Order of two Bloch levels at k = (1/2, 0, 1) in a base-centred orthorhombic lattice with space group Aem2

A particle in the infinite continuum has H = −∇² + V, with

V = −0.2 C₁ + 0.4 C₂ + 0.1 C₃
C₁ = sin 2z
C₂ = sin x sin y sin z
C₃ = cos x sin 2z

The coordinates are the phases bᵢ·r of the conventional cell's reciprocal basis, so ∇² = ∂x² + 1.5∂y² + 0.5∂z², with energies in units of ħ²b₁²/2m. Reciprocal vectors G = (h, j, l) have integer entries with j + l even, and |G|² = h² + 1.5j² + 0.5l².

At Bloch vector k = (1/2, 0, 1), sector A is odd under (x, y, z) → (−x, y + π, z) and (x, −y + π, z). Sector B is even under (−x, y + π, z), and odd under (x, −y + π, z). Bound their lowest levels, E_A and E_B, and Δ = E_B − E_A.

Bounds are rounded outwards (lower ones down, upper ones up). Percentages, and bounds on Δ for this V, come from the printed numbers.

Term by term V ≥ −(0.2×1 + 0.4×1 + 0.1×1) = −0.7, and subdividing the cell proves V ≥ v = −0.531.

Sector A has symmetrized waves of kinetic energy 1.75, 3.75, 3.75, …, of which twelve are needed.

function | kinetic energy t | mean square
f₁ = cos(x/2) cos y | 1.75 | 1/4
f₂ = cos(3x/2) cos y | 3.75 | 1/4
f₃ = cos(x/2) cos y sin 2z | 3.75 | 1/8
f₄ = cos(3x/2) cos y sin 2z | 5.75 | 1/8
f₅ = sin(x/2) sin 2y cos z | 6.75 | 1/8
f₆ = sin(x/2) sin 2y sin z | 6.75 | 1/8
f₇ = sin(3x/2) sin 2y cos z | 8.75 | 1/8
f₈ = sin(3x/2) sin 2y sin z | 8.75 | 1/8
f₉ = cos(x/2) cos y cos 4z | 9.75 | 1/8
f₁₀ = sin(x/2) sin 2y cos 3z | 10.75 | 1/8
f₁₁ = cos(3x/2) cos y cos 4z | 11.75 | 1/8
f₁₂ = sin(3x/2) sin 2y cos 3z | 12.75 | 1/8

C₁f₁ = f₃
C₂f₁ = (1/4) f₆ + (1/4) f₈
C₃f₁ = (1/2) f₃ + (1/2) f₄
Vf₁ = −0.15 f₃ + 0.05 f₄ + 0.1 f₆ + 0.1 f₈
C₁f₃ = (1/2) f₁ − (1/2) f₉
C₂f₃ = (1/8) f₅ + (1/8) f₇ − (1/8) f₁₀ − (1/8) f₁₂
C₃f₃ = (1/4) f₁ + (1/4) f₂ − (1/4) f₉ − (1/4) f₁₁
Vf₃ = −0.075 f₁ + 0.025 f₂ + 0.05 f₅ + 0.05 f₇ + 0.075 f₉ − 0.05 f₁₀ − 0.025 f₁₁ − 0.05 f₁₂

So f₁ has energy θ = 1.75, and squared couplings (after normalization) w₃ = 0.15²/2 = 0.01125, w₄ = 0.05²/2 = 0.00125, w₆ = 0.1²/2 = 0.005 and w₈ = 0.1²/2 = 0.005. Orthogonal to f₁ and f₃, H ≥ t + v ≥ 3.75 − 0.531 = 3.219. So E = 1.7421 is a lower bound if the Schur complement of H − E on f₁ and f₃ is nonnegative. Each other function lowers that by at most the product of its couplings over t + v − E, which leaves 1/4 × [[a, b], [b, c]], with
a = 0.0079 − 0.00125/3.4769 − 0.005/4.4769 − 0.005/6.4769 ≥ 0.00565
c = 1.00395 − 0.000625/1.4769 − 0.00125/4.4769 − 0.00125/6.4769 − 0.0028125/7.4769 − 0.00125/8.4769 − 0.0003125/9.4769 − 0.00125/10.4769 ≥ 1.00237
b = −0.075
As a > 0 and ac ≥ b², E_A ≥ 1.7421. From above, f₁ + u f₃ has energy (1.75 − 0.15 u + 1.875 u²)/(1 + 0.5 u²), and u = 0.075 gives E_A ≤ 1.7444.

Sector B starts at t = 1.75, 3.75, 3.75, …, of which twelve are needed.

function | t | mean square
g₁ = sin(x/2) cos y | 1.75 | 1/4
g₂ = sin(3x/2) cos y | 3.75 | 1/4
g₃ = sin(x/2) cos y sin 2z | 3.75 | 1/8
g₄ = sin(3x/2) cos y sin 2z | 5.75 | 1/8
g₅ = cos(x/2) sin 2y sin z | 6.75 | 1/8
g₆ = cos(x/2) sin 2y cos z | 6.75 | 1/8
g₇ = cos(3x/2) sin 2y sin z | 8.75 | 1/8
g₈ = cos(3x/2) sin 2y cos z | 8.75 | 1/8
g₉ = sin(x/2) cos y cos 4z | 9.75 | 1/8
g₁₀ = cos(x/2) sin 2y cos 3z | 10.75 | 1/8
g₁₁ = sin(3x/2) cos y cos 4z | 11.75 | 1/8
g₁₂ = cos(3x/2) sin 2y cos 3z | 12.75 | 1/8

C₁g₁ = g₃
C₂g₁ = (1/4) g₅ − (1/4) g₇
C₃g₁ = −(1/2) g₃ + (1/2) g₄
Vg₁ = −0.25 g₃ + 0.05 g₄ + 0.1 g₅ − 0.1 g₇
C₁g₃ = (1/2) g₁ − (1/2) g₉
C₂g₃ = (1/8) g₆ − (1/8) g₈ − (1/8) g₁₀ + (1/8) g₁₂
C₃g₃ = −(1/4) g₁ + (1/4) g₂ + (1/4) g₉ − (1/4) g₁₁
Vg₃ = −0.125 g₁ + 0.025 g₂ + 0.05 g₆ − 0.05 g₈ + 0.125 g₉ − 0.05 g₁₀ − 0.025 g₁₁ + 0.05 g₁₂

Here θ = 1.75, and w₃ = 0.25²/2 = 0.03125, w₄ = 0.05²/2 = 0.00125, w₅ = 0.1²/2 = 0.005 and w₇ = 0.1²/2 = 0.005. Keeping g₁ and g₃, with E = 1.7322 below 3.75 − 0.531:
a = 0.0178 − 0.00125/3.4868 − 0.005/4.4868 − 0.005/6.4868 ≥ 0.01555
c = 1.0089 − 0.000625/1.4868 − 0.00125/4.4868 − 0.00125/6.4868 − 0.0078125/7.4868 − 0.00125/8.4868 − 0.0003125/9.4868 − 0.00125/10.4868 ≥ 1.00666
b = −0.125
As a > 0 and ac ≥ b², E_B ≥ 1.7322. From above, g₁ + u g₃ has energy (1.75 − 0.25 u + 1.875 u²)/(1 + 0.5 u²), and u = 0.12 gives E_B ≤ 1.7346.

So far −0.0122 ≤ Δ ≤ −0.0075, which already puts B lower. Now let P project on a sector's n functions of least kinetic energy, listed above or not. Ritz's upper bound ignores the rest. Schur's lower bound keeps the couplings to them, but lowers V to −0.531 among them. Aronszajn's lowers W = V + 0.531 ≥ 0 to WP(PWP)⁻¹PW, and also bounds the second level, which Temple's inequality needs.

sector | n | Ritz (upper) | Schur | Aronszajn | Temple | (upper − best lower)/splitting | time
A | 1 | 1.7500 | 1.7401 | 1.7403 | 1.7346 | 98% | 4 ms
A | 4 | 1.7444 | 1.7421 | 1.7421 | 1.7386 | 23% | 4 ms
A | 9 | 1.74308 | 1.74229 | 1.74229 | 1.74050 | 8.0% | 4 ms
A | 23 | 1.74235130 | 1.74235073 | 1.74235074 | 1.74234760 | 0.0057% | 6 ms
A | 54 | 1.74235077 | 1.74235076 | 1.74235076 | 1.74235075 | 0.00010% | 11 ms
B | 1 | 1.750 | 1.726 | 1.727 | 1.721 | 232% | 4 ms
B | 4 | 1.7345 | 1.7322 | 1.7322 | 1.7287 | 23% | 4 ms
B | 9 | 1.73319 | 1.73239 | 1.73239 | 1.73057 | 8.1% | 4 ms
B | 23 | 1.73245143 | 1.73245087 | 1.73245087 | 1.73244776 | 0.0057% | 6 ms
B | 54 | 1.73245090 | 1.73245089 | 1.73245089 | 1.73245088 | 0.00010% | 11 ms

Hence −0.00989988 ≤ Δ ≤ −0.00989986, and B is lower.

First-order perturbation theory gives Δ = 0, missing the splitting. Second order gives 1.75 − 0.01125/2 − 0.00125/4 − 0.005/5 − 0.005/7 ≈ 1.7423482 for A, which is provably too low, by about 0.026% of |Δ|. For B it gives 1.75 − 0.03125/2 − 0.00125/4 − 0.005/5 − 0.005/7 ≈ 1.7323482, which is provably too low, by about 1.0% of |Δ|.

By Hellmann–Feynman, ⟨C⟩ is a level's slope in that term's amplitude. Every term has mean 0 in f₁ and g₁. The means in the converged states are uncertified, and the last column is proved.

term | mean in state A | in state B | Δ without the term
C₁ | 0.07 | 0.12 | [−0.000001, 0.000001]
C₂ | −0.01 | −0.01 | [−0.00992, −0.00991]
C₃ | 0.03 | −0.07 | [−0.000001, 0.000001]